Two qubits with Heisenberg exchange, and two modes with transverse coupling

With Pauli matrices X, Y, Z and untruncated oscillators a and b, in units of a's quantum,
H = Z₁ + Z₂ − 0.5(X₁X₂ + Y₁Y₂ + Z₁Z₂) + a†a + 2b†b + 0.6X₁(a + a†) + (0.6X₁ + 0.3X₂)(b + b†).
Bound the ground energy E from below, by sums of squares and by constraints on the ground state's moments.

Bounds are rounded outwards (lower ones down, upper ones up). Gaps and percentages come from the printed numbers, unless stated otherwise.

H is real and commutes with Z₁Z₂(−1)^(a†a + b†b). A Ritz state with up to 8 quanta gives E ≤ −2.73403868, which is S ≈ 0.234 below the uncoupled level at −2.500. Dropping the squares A†A with A = 0.6X₁ + a and 2A†A with A = 0.3X₁ + 0.15X₂ + b leaves −0.585 + Z₁ + Z₂ − 0.68X₁X₂ − 0.5(Y₁Y₂ + Z₁Z₂), so E ≥ −3.0931, a gap of 1.5 S.

Any other squares A†A may be dropped too, if what remains acts on the qubits alone. Letting A combine a, a†, b, b† and qubit operators of the same symmetry gives −2.7497, closing 96% of that gap. Further terms in A, the best pair first, with the runners-up in brackets:
Z₁a and Z₁a†: −2.7380, 99% closed (in their place, the pair with Z₁Z₂a would reach about −2.7382 and that with Z₁b −2.7423).
Z₁b and Z₁b†: −2.7360, 99% closed (in their place, the pair with Z₁Z₂b would reach about −2.7360 and that with X₁X₂b −2.7361).

Pruned and rounded, such a certificate is H = R + Σ Qᵢⱼvᵢ†vⱼ, with Q positive semidefinite and given by its lower triangle:
v = (X₁, iY₁, X₂, iY₂, a, b, b†, Z₁a, Z₁a†),
Q = [0.699; −0.664, 0.726; −0.061, 0.072, 0.375; 0.077, −0.061, −0.336, 0.324; 0, 0, 0, 0, 0.001; 0.461, −0.147, 0.257, −0.052, 0, 1.948; 0.139, −0.147, 0.043, −0.052, 0, 0, 0.052; −0.193, 0.404, −0.017, −0.001, 0, 0.057, −0.018, 0.923; −0.193, 0.196, 0.017, −0.001, 0, 0.018, −0.057, 0, 0.076].
Expanding reproduces H's terms with oscillators, for example:
X₁a: 0.404 + 0.196 = 0.6
X₁b: 0.461 + 0.139 = 0.6
X₂b: 0.257 + 0.043 = 0.3
a†a: 0.001 + 0.923 + 0.076 = 1
b†b: 1.948 + 0.052 = 2
iY₁a: 0.193 − 0.193 = 0
iY₁b: 0.147 − 0.147 = 0
iY₂b: 0.052 − 0.052 = 0
Z₁X₂a: −0.017 + 0.017 = 0
iZ₁Y₂a: 0.001 − 0.001 = 0
What remains is R = −2.252 − 0.328(Z₁ − Z₂) − 0.378(X₁X₂ + Y₁Y₂) − 0.5Z₁Z₂, whose lowest eigenvalue gives E ≥ −2.753. This short version closes 95% of the first gap.

Allowing every A that is linear in the oscillators is the same as minimizing ⟨H⟩ over moments of degree 2 with all ⟨A†A⟩ ≥ 0, and gives −2.73416. An eigenstate also has ⟨[H, O]⟩ = 0, which that optimum violates. Of the most violated cases, these four gain most, with shares from unrounded bounds:
[H, X₁X₂a²] = −1.2X₂a − 2X₁X₂a² + 2i(X₁Y₂a² + Y₁X₂a²) has the mean 0.032. Imposed alone, it closes 35% of what is left.
[H, X₁X₂b†a] = 0.3X₁a + 0.6(X₂a − X₂b†) + X₁X₂b†a + 2i(X₁Y₂b†a + Y₁X₂b†a) has the mean 0.0024. Imposed alone, it closes 11% of what is left.
[H, Z₁X₂a] = −0.6iY₁X₂ + i(Y₁a − Y₂a) − Z₁X₂a + 2iZ₁Y₂a − 1.2i(Y₁X₂a² + Y₁X₂a†a + Y₁X₂ab + Y₁X₂b†a) has the mean −0.0055. Imposed alone, it closes 5.2% of what is left.
[H, iY₂a] = −0.6iX₁Y₂ + 2X₂a − iY₂a + X₁Z₂a − Z₁X₂a − 0.6(Z₂ab + Z₂b†a) has the mean 0.0056. Imposed alone, it closes 4.6% of what is left.
A ground state has ⟨O†[H, O]⟩ ≥ 0 as well, since O cannot lower its energy. The cases that limit the fourth moments are
O = a²: ⟨1.2X₁a†²a + 2a†²a²⟩ ≤ 0.
O = ab: ⟨0.6(X₁a†b†a + X₁a†b†b) + 0.3X₂a†b†a + 3a†b†ab⟩ ≤ 0.
O = b²: ⟨1.2X₁b†²b + 0.6X₂b†²b + 4b†²b²⟩ ≤ 0.

In the table O runs over the products whose commutator fits the degree, and ⟨Oᵢ†[H, Oⱼ]⟩ is a positive matrix.
constraints | moments | lower bound | gap/S | time
degree 2: squares | 65 | −2.73416 | 5.2e-4 | 20 ms
and [H, O] | 65 | −2.734057 | 7.8e-5 | 20 ms
and O†[H, O] | 65 | −2.734054 | 6.5e-5 | 40 ms
degree 4: squares alone | 291 | −2.73416 | 5.2e-4 | 0.2 s
and O†[H, O] for O = a², ab, b² | 291 | −2.7340405 | 7.8e-6 | 0.1 s
and [H, O] | 291 | −2.73403890 | 9.4e-7 | 0.2 s
and O†[H, O] | 291 | −2.73403878* | 4.3e-7 | 0.7 s
*Proved, but the solver was too inaccurate to tell whether these constraints give more.
Squares of degree 4 alone gain nothing, as their quartic terms cannot cancel. The solver's residuals are bounded with the ground state's ‖aᵏψ‖ ≤ 0.6ᵏ and ‖bᵏψ‖ ≤ 0.45ᵏ, which follow from taking those powers for O. Maximizing ⟨H⟩ under the last row's constraints gives E ≤ −2.7340386 with no trial state.

With ⟨H⟩ held below the Ritz bound, the sixth row encloses these moments of the equal mixture of ground states:
moment | first row's optimum (uncertified) | proved
⟨Z₁⟩ | −0.887 | [−0.8872, −0.8871]
⟨Z₂⟩ | −0.970 | [−0.9702, −0.9701]
⟨X₁X₂⟩ | 0.118 | [0.1184, 0.1185]
⟨Y₁Y₂⟩ | −0.019 | [−0.0190, −0.0189]
⟨Z₁Z₂⟩ | 0.866 | [0.8657, 0.8658]
⟨X₁a⟩ | −0.214 | [−0.2136, −0.2135]
⟨X₁b⟩ | −0.176 | [−0.1757, −0.1756]
⟨X₂b⟩ | −0.119 | [−0.1191, −0.1190]
⟨a²⟩ | 0.129 | [0.1281, 0.1282]